Band bottom of a rhombohedral array of quantum dots with space group R3̄m

A particle in the infinite continuum has H = −∇²/(4π²) + V. The cell is spanned by two unit vectors 120° apart and a perpendicular one of length 3, with extra translations (2/3, 1/3, 1/3) and (1/3, 2/3, 2/3). With centres in fractional coordinates, V = −1 in a ball of radius 0.29 centred at (0, 0, 0); and V = 0 elsewhere. Bound its least energy E₀.

Bounds are rounded outwards (lower ones down, upper ones up), and each term in a sum's upper bound is rounded up. Percentage widths come from the printed numbers.

The balls fill f = 3×(4π/3)×0.29³/(3×√3/2) ≈ 0.117965 of the cell. So ⟨V⟩ ≈ −0.117965, its variance is σ² ≈ 0.104049, and −1 ≤ E₀ ≤ −0.1179. Wave vectors are listed in the reciprocal basis, so exp(2πi G·r) is periodic for integers G = (h, j, l) with j + l − h divisible by 3, and |G|² = (4/3)[h² + hj + j² + (1/12)l²]. The ground state is periodic, and every wave but the constant has kinetic energy t = |G|² ≥ 1. Temple's bound is ⟨V⟩ − σ²/(1 − 1 − ⟨V⟩) ≥ −1.000, no better than min V. Capping all those t at 1 lowers H to 1 + V minus the projector on the constant. So E is a lower bound if 1 + V − E is positive, with harmonic mean at least 1. At E = −0.3435 that mean is 1/(0.117965/0.3435 + 0.882035/1.3435) ≈ 1.00006.

The Fourier coefficients are V(G) = V f F S, where F = 3(sin x − x cos x)/x³ at x = 2π|G| × radius, and S is the mean of exp(−2πi G·r) over the centres. Let w sum |V(G)|² over a set of equivalent G, so that by Parseval the w total σ². Off the constant, H ≥ t − 1, so by the Schur complement any E below 0 with Σ w/(t − 1 − E) ≤ ⟨V⟩ − E is a lower bound. Try E = −0.2486, with F and w calculated from unrounded values:

G | count | t | x | F | S | w | w/(t − 0.7514) ≤
(0, 0, 3) | 2 | 1 | 1.82 | 0.705 | 1 | 0.013834 | 0.05565
(1, 0, 1) | 6 | 13/9 | 2.19 | 0.596 | 1 | 0.029624 | 0.04275
(0, 1, 2) | 6 | 16/9 | 2.43 | 0.521 | 1 | 0.02270 | 0.02212
(1, 0, 4) | 6 | 28/9 | 3.21 | 0.283 | 1 | 0.006694 | 0.00284
(1, 1, 0) | 6 | 4 | 3.64 | 0.168 | 1 | 0.00236 | 0.00073
(0, 0, 6) | 2 | 4 | 3.64 | 0.168 | 1 | 0.000786 | 0.00025
(0, 1, 5) | 6 | 37/9 | 3.69 | 0.156 | 1 | 0.00203 | 0.00061
(1, 1, 3) | 12 | 5 | 4.07 | 0.072 | 1 | 0.000866 | 0.00021

The remaining 0.0252, or 24% of σ², has t ≥ 49/9 and adds at most 0.00537. The total, 0.13053, is under ⟨V⟩ − E ≥ 0.13063, so E₀ ≥ −0.2486, which beats −0.3435.

In real space, cut out a ball of radius 0.5 around each dot, with a free (Neumann) wall, which can only lower the energy. These don't overlap, and H ≥ 0 between them. At E = −0.271 the radial solution sin(qr)/r has q ≈ 5.365, no node, and u′/u ≈ −3.368 at r = 0.29. The outer solution, with decay rate 3.271 and no slope at the wall, has the lower value −3.369 there. Joined, they make a positive u with Hu ≥ Eu, so E₀ ≥ −0.271, which is no better than −0.2486.

Now keep all waves below t = Λ, and write [g] for a function's matrix in them. Schur's bound subtracts ([V²] − [V]²)/(Λ − 1 − E) from [V]. Capping the kinetic energy at Λ replaces [V] by [1/(Λ + V − E)]⁻¹ − Λ + E, since a positive g is at least [1/g]⁻¹. Either way, E is a lower bound if t plus that matrix has no eigenvalue below E.

waves | Λ | Ritz (upper) | Schur | capped | width/(⟨V⟩ − E₀) | time
1 | 1 | −0.11 | −0.39 | −0.35 | 302% | 5 ms
15 | 28/9 | −0.184 | −0.221 | −0.213 | 36% | 6 ms
53 | 52/9 | −0.1955 | −0.2038 | −0.2032 | 9.7% | 11 ms
139 | 12 | −0.1964 | −0.1995 | −0.1993 | 3.6% | 36 ms
405 | 208/9 | −0.1971 | −0.1983 | −0.1983 | 1.5% | 0.3 s
1009 | 385/9 | −0.19742 | −0.19783 | −0.19782 | 0.50% | 2.5 s

So −0.19782 ≤ E₀ ≤ −0.19742. The table's percentages take ⟨V⟩ − E₀ as 0.079455. From 139 waves on, the width falls about as Λ^−1.6. The Ritz state has kinetic energy 0.11, and 31% of its weight in the balls, which fill 12%.

Second-order perturbation theory has Σw/t ≈ 0.01383 + 0.02051 + 0.01277 + 0.00215 + 0.00059 + 0.00020 + 0.00049 + 0.00017, plus at most 0.00463. Its energy, in [−0.1734, −0.1686], is provably too high.

At other strengths:

V scaled by | ⟨V⟩ | capped, one wave | E₀ from 405 waves
−1 | 0.1180 | 0.0608 | [0.08102, 0.08140]
0.25 | −0.0295 | −0.0375 | [−0.03312, −0.03307]
1 | −0.1180 | −0.3435 | [−0.1983, −0.1971]
4 | −0.4719 | −3.1499 | [−2.260, −2.242]